TM gap above band 1 of a centred rectangular photonic crystal of round rods, with plane group c2mm

Light in the plane of an infinite crystal obeys −∇²E = (2πν)² εE, for the field perpendicular to the plane, where ν is 1 over the vacuum wavelength. The cell is spanned by perpendicular vectors of lengths 1 and 1.5, with the extra translation (1/2, 1/2). With centres in fractional coordinates, ε = 16 in discs of radius 0.05 centred at (0.15, 0.15), (0.15, 0.85), (0.35, 0.35) and (0.35, 0.65); ε = 16 in discs of radius 0.11 centred at (0.15, 1/2) and (0.35, 0); and ε = 1 elsewhere. Bound max ν₁(k) and min ν₂(k) over the Brillouin zone.

Bounds, including that on |k|, are rounded outwards (lower ones down, upper ones up). So are the percentages that bound gap/midgap, which come from the printed bounds on ν.

Wave vectors are listed in the reciprocal basis, so exp(2πi G·r) is periodic for integers G = (h, j) with h + j even, and |G|² = h² + (4/9)j². The discs fill f = 8×π×0.05²/1.5 ≈ 0.04189 and 4×π×0.11²/1.5 ≈ 0.1014 of the cell. So ε has mean 3.149 and Fourier coefficients 15 × Σ f F S, where F = 2J₁(x)/x at x = 2π|G| × radius, and S is the mean of exp(−2πi G·r) over the centres. These are the first few, with each entry calculated from unrounded values:

G | G² | x | F | S | coefficient
(1, 1) | 13/9 | 0.38, 0.83 | 0.982, 0.916 | 0.345, −0.588 | −0.606
(0, 2) | 16/9 | 0.42, 0.92 | 0.978, 0.898 | −0.309, 1 | 1.175
(2, 0) | 4 | 0.63, 1.38 | 0.951, 0.779 | −0.309, −0.309 | −0.551
(1, 3) | 5 | 0.70, 1.55 | 0.940, 0.730 | −0.559, −0.588 | −0.982
(2, 2) | 52/9 | 0.76, 1.66 | 0.930, 0.692 | 0.095, −0.309 | −0.270
(0, 4) | 64/9 | 0.84, 1.84 | 0.915, 0.631 | −0.809, 1 | 0.495
(3, 1) | 85/9 | 0.97, 2.12 | 0.888, 0.533 | −0.559, 0.951 | 0.458

Write [g] for a function's matrix in the kept plane waves. Ritz's method, with [ε], gives upper bounds. By Cauchy–Schwarz, multiplication by a positive g is at least the operator that is [1/g]⁻¹ on those waves and 0 on the rest. Apply that to g = c − ε, with a constant c > 16. The omitted waves then decouple and see ε = c. So replacing [ε] by c − [1/g]⁻¹ gives lower bounds, so long as each omitted wave has |k + G|² ≥ cν².

For example, at k = (1/2, 1/2) keep the two waves with |k + G|² = 13/36, the next having 1.25. The better standing wave puts 0.1433 + 0.0404 of its square in the discs, so its Ritz value is ν² ≈ (13/36)/(0.1837×16 + 0.8163×1), and ν₁ ≤ 0.311. For ν = 0.228, c ≈ 24.05, and the replacement's larger eigenvalue is c − 1/(0.1837×0.12422 + 0.8163×0.043384) ≈ 6.878, at most |k|²/ν² ≈ 6.947. So ν₁ ≥ 0.228 there.

Symmetry and time reversal leave 1/4 of the zone, a quadrilateral with corners Γ = (0, 0), (0, 1), (13/18, 0) and (5/18, 1). There |k| ≤ 0.723, so c = (least omitted |G| − 0.723)²/0.5², rounded down, serves up to ν = 0.5. Where a coarse search puts the edges:

waves | next G² | c | ν₁ at (13/18, 0) | ν₂ at (1/2, 1/2) | time
17 | 64/9 | 15.1 | ≤ 0.315, no lower bound | ≤ 0.356, no lower bound | 9 ms
43 | 20 | 56.2 | [0.3014, 0.3093] | [0.338, 0.352] | 14 ms
133 | 541/9 | 197 | [0.3074, 0.3087] | [0.3481, 0.3500] | 44 ms
347 | 149 | 527 | [0.30826, 0.30853] | [0.34931, 0.34967] | 0.3 s

With 347 waves, the symmetry points and corners have:

k | vacuum ν² | ν₁ | ν₂
Γ | 0, 13/9 (×4) | [0.000, 0.001] | [0.464, 0.465]
(1/2, 1/2) | 13/36 (×2) | [0.285, 0.286] | [0.349, 0.350]
(0, 1) | 4/9 (×2) | [0.296, 0.297] | [0.443, 0.444]
(13/18, 0) | 0.52 (×3) | [0.308, 0.309] | [0.392, 0.393]

The quadratic form is convex in k. So on a triangle, the top Ritz value in the centre's lowest state is greatest at a corner, and bounds ν₁ from above. Five triangles give ν₁ ≤ 0.3643:

corners | its ν there
Γ, (0, 1), (5/18, 1) | 0.1130, 0.3377, 0.3643
Γ, (13/36, 0), (1/2, 1/2) | 0.0391, 0.1977, 0.3251
Γ, (1/2, 1/2), (5/36, 1/2) | 0.0403, 0.3249, 0.1975
(5/36, 1/2), (1/2, 1/2), (5/18, 1) | 0.2215, 0.3000, 0.3443
(13/36, 0), (13/18, 0), (1/2, 1/2) | 0.2227, 0.3489, 0.3000

For ν₂, take the lower-bound form, replace it by its tangent in k at the centre, and add a large penalty, of rank one, on its own lowest state there. The least eigenvalue is then at most ν₂², and concave in k, so it's least at a corner. Five triangles give ν₂ ≥ 0.3071:

corners | its ν there
Γ, (0, 1), (5/18, 1) | 0.4366, 0.4010, 0.3578
Γ, (1/4, 1/4), (5/36, 1/2) | 0.4588, 0.4209, 0.4308
Γ, (13/18, 0), (1/2, 1/2) | 0.4394, 0.3155, 0.3071
(5/36, 1/2), (1/2, 1/2), (5/18, 1) | 0.4210, 0.3172, 0.3749
(1/4, 1/4), (1/2, 1/2), (5/36, 1/2) | 0.4204, 0.3121, 0.4305

Now bisect the worst cell repeatedly, each half keeping its parent's bound if that is better.

triangles | max ν₁ ≤ | min ν₂ ≥ | gap/midgap ≥ | time
2 + 2 | 0.3781 | 0.2818 | not proved | 0.2 s
5 + 5 | 0.3643 | 0.3071 | not proved | 0.6 s
20 + 20 | 0.3204 | 0.3390 | 5.6% | 2.4 s
80 + 80 | 0.3089 | 0.3491 | 12.2% | 9.8 s
240 + 240 | 0.3088 | 0.3493 | 12.3% | 29 s

So 0.3088 < ν < 0.3493 has no TM mode. Conversely ν₁ ≥ 0.3084 at about (0.711, 0) and ν₂ ≤ 0.34967 at (1/2, 1/2), which encloses both edges and limits the ratio to 12.6%. Before rounding, the cutoff's uncertainty in those two levels makes up 93% of the enclosures' combined width. Those two Ritz states hold 90% and 76% of their electric energy where ε = 16.

TE modes fill this gap: band 1 runs from 0 at Γ to above 0.499 at (0, 1).

With 149 waves and other sizes:

radius | max ν₁ | min ν₂
0.035, 0.095 | [0.340, 0.344] | [0.393, 0.398]
0.045, 0.105 | [0.317, 0.321] | [0.361, 0.366]
0.055, 0.115 | [0.297, 0.300] | [0.332, 0.336]
0.065, 0.125 | [0.279, 0.282] | [0.306, 0.309]

Raising ε anywhere lowers every frequency, so 0.321 < ν < 0.332 stays free of TM modes even if each radius errs independently by up to 0.005.